Confining the equilibrium size of ¹Σg⁺ in two electrons on six charges 2/3 (line)

Two electrons move in the continuum around fixed point charges: X(1), X(2), X(3), X(4), X(5) and X(6) lie on a line in that order, with spacing R. In atomic units Ĥ = h₁ + h₂ + 1/r₁₂ + C/R, with h = −∇²/2 − (2/3)/r_X(1) − (2/3)/r_X(2) − (2/3)/r_X(3) − (2/3)/r_X(4) − (2/3)/r_X(5) − (2/3)/r_X(6). Here C/R is the centres' exact repulsion, so C is 5·(4/9)/1 + 4·(4/9)/2 + 3·(4/9)/3 + 2·(4/9)/4 + (4/9)/5 ≈ 3.867. The point group is D∞h, of whose rotations about the z axis only multiples of 45° are used to sort the states. E(R) is the lowest level in ¹Σg⁺ (totally symmetric). Where is its minimum, with the shape held fixed?

Bounds are rounded outwards (lower ones down, upper ones up), C is rounded down in the bound for small R, and each chord's constant term comes from its rounded slope. Gaps and percentages come from the printed numbers, and the gaps are rounded up.

At each size, h is replaced by certified lower bounds on its levels, and 1/r₁₂ by the smaller (Q r₁₂ Q)⁻¹ on a set Q of orbital pairs. That is Bazley's lower bound on E, and it also gives a ρ below the next level. A normalized ψ of K correlated Gaussians gives the upper bound λ, with residual r = (Ĥ − λ)ψ. For a shift c that makes Ĥ + c positive, (Ĥ − E)(Ĥ − ρ)/(Ĥ + c) ≥ 0. This weighted form of Temple's inequality puts E within the gap μ(ρ + c)/(ρ − λ) of λ, for a certified μ ≥ ⟨r|(Ĥ + c)⁻¹|r⟩, rounded up far enough to cover the rounding of λ. An uncertified scan with a small basis locates the well and guides the choice of sizes. At R = 3.5, where ρ = −0.374 and c = 2.006:

K | λ | weighted gap
8 | −0.471 | 0.0191·1.632/0.097 ≤ 0.322
16 | −0.4793 | 0.00826·1.632/0.1053 ≤ 0.1281
32 | −0.4825 | 0.00201·1.632/0.1085 ≤ 0.0303
64 | −0.48324 | 0.000376·1.632/0.10924 ≤ 0.00562
128 | −0.483378 | 4.27×10⁻⁵·1.632/0.109378 ≤ 0.000638
256 | −0.4833920 | 3.64×10⁻⁶·1.632/0.1093920 ≤ 0.0000544

The well's lowest upper bound is U = −0.4833920, at R = 3.5. Other sizes, each with its own c, can do with fewer Gaussians where they lie well above that:

R | Bazley | ρ | K | λ | weighted gap | best lower bound L | seconds
0.9 | 0.2650 | 1.053 | 8 | 0.296 | 0.0257·3.257/0.757 ≤ 0.111 | 0.2650 | 18
2 | −0.4220 | −0.189 | 64 | −0.41193 | 0.000295·1.708/0.22293 ≤ 0.00227 | −0.41420 | 21
2.9 | −0.4834 | −0.340 | 128 | −0.477355 | 4.08×10⁻⁵·1.617/0.137355 ≤ 0.000481 | −0.477836 | 37
3.28 | −0.4841 | −0.363 | 256 | −0.4827484 | 3.56×10⁻⁶·1.629/0.1197484 ≤ 0.0000485 | −0.4827969 | 100
3.41 | −0.4846 | −0.370 | 256 | −0.4832933 | 3.82×10⁻⁶·1.627/0.1132933 ≤ 0.0000549 | −0.4833482 | 90
3.5 | −0.4844 | −0.374 | 256 | −0.4833920 | 3.64×10⁻⁶·1.632/0.1093920 ≤ 0.0000544 | −0.4834464 | 97
3.59 | −0.4841 | −0.377 | 256 | −0.4832973 | 3.83×10⁻⁶·1.636/0.1062973 ≤ 0.0000590 | −0.4833563 | 87
3.72 | −0.4865 | −0.384 | 256 | −0.4828716 | 4.06×10⁻⁶·1.647/0.0988716 ≤ 0.0000677 | −0.4829393 | 100
4.1 | −0.4809 | −0.392 | 256 | −0.4802094 | 3.91×10⁻⁶·1.675/0.0882094 ≤ 0.0000743 | −0.4802837 | 110
5.3 | −0.4671 | −0.411 | 32 | −0.4657 | 0.00167·1.79/0.0547 ≤ 0.0547 | −0.4671 | 31
8.3 | −0.4437 | −0.429 | 16 | −0.4415 | 0.00228·1.996/0.0125 ≤ 0.3641 | −0.4437 | 31
14 | −0.4387 | −0.439 | 8 | −0.43799 | no bound | −0.4387 | 39
24 | −0.4409 | −0.441 | 8 | −0.44062 | no bound | −0.4409 | 29

Scaling lengths by R turns R²Ĥ into a kinetic energy plus R times a fixed potential, so R²E is concave and lies above its chords. Between sizes a and b, R²(E − U) is therefore at least its own chord less |U|(R − a)(b − R). Give each size with L > U the reach w = R√((L − U)/|U|), rounded down. By Cauchy–Schwarz, E stays above U between two sizes whose reaches add up to more than the step between them:

R | L − U | w | w + next w, against the step
0.9 | 0.7483920 | 1.11 | 1.866 > 1.1
2 | 0.0691920 | 0.756 | 1.066 > 0.9
2.9 | 0.0055560 | 0.31 | 0.425 > 0.38
3.28 | 0.0005951 | 0.115 | 0.1474 > 0.13
3.41 | 0.0000438 | 0.0324 | —
3.5 | −0.0000544 | no reach | —
3.59 | 0.0000357 | 0.0308 | 0.1438 > 0.13
3.72 | 0.0004527 | 0.113 | 0.441 > 0.38
4.1 | 0.0031083 | 0.328 | 1.301 > 1.2
5.3 | 0.0162920 | 0.973 | 3.343 > 3
8.3 | 0.0396920 | 2.37 | 6.62 > 5.7
14 | 0.0446920 | 4.25 | 11.36 > 10
24 | 0.0424920 | 7.11 | —

For small R, uniting the centres and dropping the electrons' repulsion (1s², charge 4) gives E ≥ −16 + 3.8666/R, which is at least 3.33 up to R = 0.2. Its reach there is 0.561, and 1.671 > 0.7 joins it to R = 0.9. Over R ≤ 24, then, E is lowest between R = 3.41 and 3.59 (±2.6%), which proves a local minimum. The chords there, rounded down to R²E ≥ 5.8143392 − 3.3533022R and 6.0293457 − 3.4147326R, keep E above −0.483488 and −0.483486, so that minimum is in [−0.483488, −0.4833920]. E is at least −0.4387 at R = 14 and down to −0.44062 or less at 24, so a barrier separates the well from the latter size. Scaling a trial function of kinetic energy T from its own size a gives E(R) ≤ T(a/R)² + (λ − T)(a/R). That is weakest between R = 8.3 and 14, where T = 0.4154 and 0.4443, and keeps E below −0.407 all the way. So the barrier is between 0.0446920 and 0.076488 high. The minimum is between 0.0389475 and 0.039044 below separated centres with one 1s electron on a charge 2/3 and one 1s electron on another charge 2/3 (−2/9 − 2/9 = −4/9), a depth known to ±0.12%. Other ways of breaking up, or of changing shape, may lie lower. Bazley's bounds alone first exceed U at R = 2 and 4.1, going outwards.